Six neutrons in the 0i13/2 shell with an attraction in J = 12 pairs alone: bounds on the lowest I = 3 level

Six neutrons occupy one j = 13/2 orbit, a finite basis of 14 states. In MeV,
H = −n₁₂,
where n_J counts the pairs of angular momentum J = 0, 2, …, 12. The lowest level thus has as many J = 12 pairs as its quantum numbers permit. Bound E, the lowest of the five levels with total spin I = 3.

Bounds are rounded outwards (lower ones down, upper ones up), and the certificate's collected terms down. Gaps and percentages come from the printed numbers.

⟨H⟩ depends only on the mean n_J ≥ 0, so minimizing it under any conditions that every state obeys bounds E from below. There are 6·5/2 = 15 pairs, so E ≥ 15·(−1) = −15. Written as a sum over pairs, I² fixes X = 6 n₂ + 20 n₄ + 42 n₆ + 72 n₈ + 110 n₁₀ + 156 n₁₂ at I(I + 1) + 6·4·j(j + 1) = 12 + 1170 = 1182. These sum rules give −7.58, at n₀ = 193/26 and n₁₂ = 197/26.

The square of the rank-k multipole operator (k = 2, …, 13) can't be negative. Recoupled into pairs, it is G_k = 6 + 2 Σ R_k(J) n_J ≥ 0, with R_k(J) = −14{13/2 13/2 J; 13/2 13/2 k} (a 6j symbol). With v particles unpaired (the seniority), the quasi-spin Casimir gives n₀ = (6 − v)(10 − v)/28. The levels divide into 1 with v = 4 and 4 with v = 6, so n₀ ≤ 3/7.

Of these 13 inequalities the minimum violates seven. Each step imposes the violated one that raises the bound most. Only the closest runners-up are named, and bounds come from the unrounded minima.
1. G₃ = 6 − (48620 n₀ + 31603 n₂ + 2105 n₄ − 19994 n₆ − 16654 n₈ + 10725 n₁₀ + 17303 n₁₂)/24310 is −14.2 there. Imposing G₃ ≥ 0 gives E ≥ −6.54, at n₂ ≈ 0.506, n₄ ≈ 7.96 and n₁₂ ≈ 6.54. In its place, G₁₃ (which was −8.8) would give −6.76, G₅ (which was −15) would give −7.07 and n₀ ≤ 3/7 would give −7.30.
2. G₄ = 6 + (7956 n₀ + 3519 n₂ − 2263 n₄ − 3006 n₆ + 1494 n₈ + 2349 n₁₀ − 3861 n₁₂)/3978 is −4.4 there. Imposing G₄ ≥ 0 gives E ≥ −6.21, at n₀ ≈ 2.231, n₄ ≈ 2.779, n₆ ≈ 3.789 and n₁₂ ≈ 6.200. In its place, G₆ (which was −3.2) would give −6.45 and G₁₂ (which was −1.7) would give −6.48.
3. G₅ = 6 − (184756 n₀ + 39083 n₂ − 81415 n₄ − 2886 n₆ + 64614 n₈ − 60159 n₁₀ + 73931 n₁₂)/92378 is −0.86 there. Imposing G₅ ≥ 0 gives E ≥ −6.17, at n₂ ≈ 3.91, n₄ ≈ 0.610, n₆ ≈ 4.20, n₈ ≈ 0.112 and n₁₂ ≈ 6.17. In its place, n₀ ≤ 3/7 would give −6.19.
Now all 13 hold. For a certificate, subtract the conditions with rounded multipliers, collect terms, and give all 15 pairs the lowest coefficient:
H ≥ H − 0.2235 G₃ − 0.2009 G₄ − 0.06841 G₅ + 0.004886 (X − 1182)
≥ −8.7322 + 0.1820 n₀ + 0.1710 n₂ + 0.1710 n₄ + 0.1710 n₆ + 0.1710 n₈ + 0.4728 n₁₀ + 0.1710 n₁₂
≥ −8.7322 + 15·0.1710 ≥ −6.17.
Leaving out one group at a time, the linear program falls to −7.29 without the odd-rank G_k and to −6.54 without the even-rank G_k, and can spare seniority.

Trial states in this sector bound E from above. The one of seniority 4, with n_J ≈ 0.43, 1.38, 1.67, 2.33, 2.70, 3.59, 2.91, gives E ≤ −2.90. One of greatest G₂, with n_J ≈ 0.06, 1.91, 2.03, 2.42, 2.52, 2.16, 3.91, gives E ≤ −3.90. The best I = 3 vector in 139 determinants (0.1 s), with n_J ≈ 0.05, 1.87, 1.97, 2.51, 2.65, 2.01, 3.94, gives E ≤ −3.93. The best vector's excess of 2.24 MeV over −6.17 comes from the certificate's terms (multiplier times value in the unrounded state), led by 0.2235·3.47 for G₃ (35%), 0.2009·3.11 for G₄ (28%), 0.3018·2.01 for n₁₀ (27%) and 0.06841·3.22 for G₅ (10%).

For O of the form a†a†a† (T1) or a†a†a (T2), the three-body terms of O†O + OO† ≥ 0 cancel, which leaves 34 matrix conditions on the n_J, of size ≤ 7. Step 3 violates 22, above all T2 at rank 7/2. That one implies −61 n₀ + 4 n₂ + 78 n₄ + 24 n₆ − 5 n₈ + 133 n₁₀ − 81 n₁₂ ≥ 0, where step 3 has −336, and this cut alone gives −5.73. With all 34, a minimum (uncertified) has n_J ≈ 0.43, 1.90, 2.67, 2.07, 1.62, 1.55, 4.76.
conditions | E ≥ | gap | time
sum rules | −7.58 | 365% | <1 ms
linear program | −6.17 | 224% | 2 ms
+ T1 | −4.91 | 98% | 20 ms
+ T2 | −4.77 | 84% | 60 ms
Gaps to the upper bound are shares of the 1 MeV spread of the pair energies. So −4.77 ≤ E ≤ −3.93 MeV, with the lower bound from the T2 row, whose own certificate isn't printed.

Nearby spins have these numbers of levels, two lower bounds and upper bound.
I | levels | linear program | + T1, T2 | E ≤
0 | 4 | −6.11 | −4.71 | −4.57
1 | 1 | −6.12 | −4.71 | −2.26
2 | 7 | −6.14 | −4.74 | −4.56
3 | 5 | −6.17 | −4.77 | −3.93
4 | 11 | −6.21 | −4.81 | −4.57
5 | 7 | −6.26 | −4.85 | −4.08
6 | 13 | −6.32 | −4.90 | −4.60
7 | 9 | −6.39 | −4.96 | −4.33
A further trial vector, of unrestricted spin, puts the ground state at or below −6.94. Run on all 24 possible spins, listed or not, the linear program leaves 13 ≤ I ≤ 24 for it, the least bound among the rest being −6.87 at I = 12. Adding T1 and T2 proves that I = 24, the least bound among the rest being −6.87 at I = 12, where only the linear program was run.